One electron on the bare nuclei of carbon dioxide

The 3 nuclei of CO₂ are fixed by this idealized Z-matrix, in bohr and degrees:
O1
C2 O1 2.65
O3 C2 2.65 O1 180
One nonrelativistic electron in ℝ³ has H = −½Δ − Σ Zᵢ/rᵢ in atomic units. We enclose the deepest levels of this ion, CO₂²¹⁺.

Bounds are rounded outwards (lower ones down, upper ones up). Percentages come from the printed numbers.

Near a nucleus Z, the other 2 attract by Φ + U₁ + U₂ + …, where the multipole Uₗ has the angular mean square (Mₗrˡ)²/(2l+1), so M₁ is the field. Its 1s level should be near e = −Z²/2 − Φ. Distances are shown rounded, but all sums use them unrounded.
O1 and O3: Φ = 6/2.65 + 8/5.3 ≈ 3.774, so e ≈ −35.774. The fields at O1, 0.85 from C2 and 0.28 from O3, combine to M₁ = 1.14; M₂ = 0.376 and M₃ = 0.132.
C2: Φ = 2×8/2.65 ≈ 6.038, so e ≈ −24.038. The fields, 1.1 from O1 and 1.1 from O3, combine to M₁ = 0; M₂ = 0.860 and M₃ = 0.

Cutting space into disjoint balls and their exterior, with Neumann conditions, lowers every level. For a nucleus alone in a ball of radius d, the slopes of hydrogen's regular s and p solutions at Zd give floors, in units of Z²: O (d = 1.3) has its first two levels above −0.501×64 and −0.138×64; C (d = 0.9) has its first two levels above −0.504×36 and −0.183×36. In C2's ball the others attract by at most Σ Z/(distance − 0.9) ≈ 2×8/1.75, which rounds up to 9.2. The exterior's potential is harmonic, so it is lowest on some ball's surface. For each ball, here are that attraction, the floors under its first two levels, and the floor under the potential on its surface.
ball | others | first | second | surface
O1, O3 | 6.5 | −38.6 | −15.4 | −12.7
C2 | 9.2 | −27.4 | −15.8 | −15.9
So at most 3 levels lie under ρ = −15.9, set by C2's surface, and the ground energy is at least −38.6, against −242 for the united atom.

With that count, Temple's lower bound lies about σ²/(−15.9 − e) under the energy of a trial function with variance σ². A plain 1s has σ² ≈ M₁²/Z² + 9M₂²/2Z⁴ + 45M₃²/Z⁶. The factor 1 + Σ Uₗ(1/(lZ²) + r/((l+1)Z)), over l ≤ L, cancels those multipoles and gains about 9M₁²/4Z⁴ + 15M₂²/2Z⁶ + 525M₃²/8Z⁸.
O1 and O3: σ² ≈ 1.14²/64 + 0.376²/910 + 0.132²/5825 ≈ 0.020, and with every remainder bounded it is at most 0.021, costing 0.021/19.9 = 0.0011. Polarizing gains 0.00071 + 4.0×10⁻⁶ + 6.8×10⁻⁸, and leaves σ² ≤ 0.00020, 8.3×10⁻⁶, 4.3×10⁻⁶ for L = 1, 2, 3.
C2: σ² ≈ 0²/36 + 0.860²/288 + 0²/1037 ≈ 0.0026, and with every remainder bounded it is at most 0.0027, costing 0.0027/8.14 = 0.00033. Polarizing gains 0 + 0.00012 + 0, and leaves σ² ≤ 0.0027, 1.6×10⁻⁵, 1.6×10⁻⁵ for L = 1, 2, 3.

Lehmann's method treats the 3 functions together: if (H−λ)(H−ρ) is negative on the span of m of them, m levels lie between λ and ρ. Terms between sites are bounded by Cauchy–Schwarz. This and Ritz's upper bounds take 0.2 s of interval arithmetic. The table has each level's enclosure without polarization, its widths before rounding as L grows, and the best enclosure.
level | near | L=0 | widths at L=1, 2, 3 | best | width/Φ
1 | O1/O3 | [−35.7747, −35.7735] | 1×10⁻⁵, 4×10⁻⁷, 2×10⁻⁷ | [−35.7743037, −35.7743034] | 8×10⁻⁶%
2 | O1/O3 | [−35.7747, −35.7735] | 1×10⁻⁵, 4×10⁻⁷, 2×10⁻⁷ | [−35.7743037, −35.7743034] | 8×10⁻⁶%
3 | C2 | [−24.03806, −24.03773] | 0.0003, 2×10⁻⁶, 2×10⁻⁶ | [−24.037858, −24.037855] | 5×10⁻⁵%

O1 and O3, 5.3 apart, have an element of H − e of at most 3×10⁻¹⁰ between their functions. Levels 1 and 2 aren't resolved, and differ by at most 3.0×10⁻⁷. To more digits C2's e is in [−24.0377359, −24.0377358], so level 3 lies between 0.000119 and 0.000123 below it. The balls' −38.6 was 7.9% too low.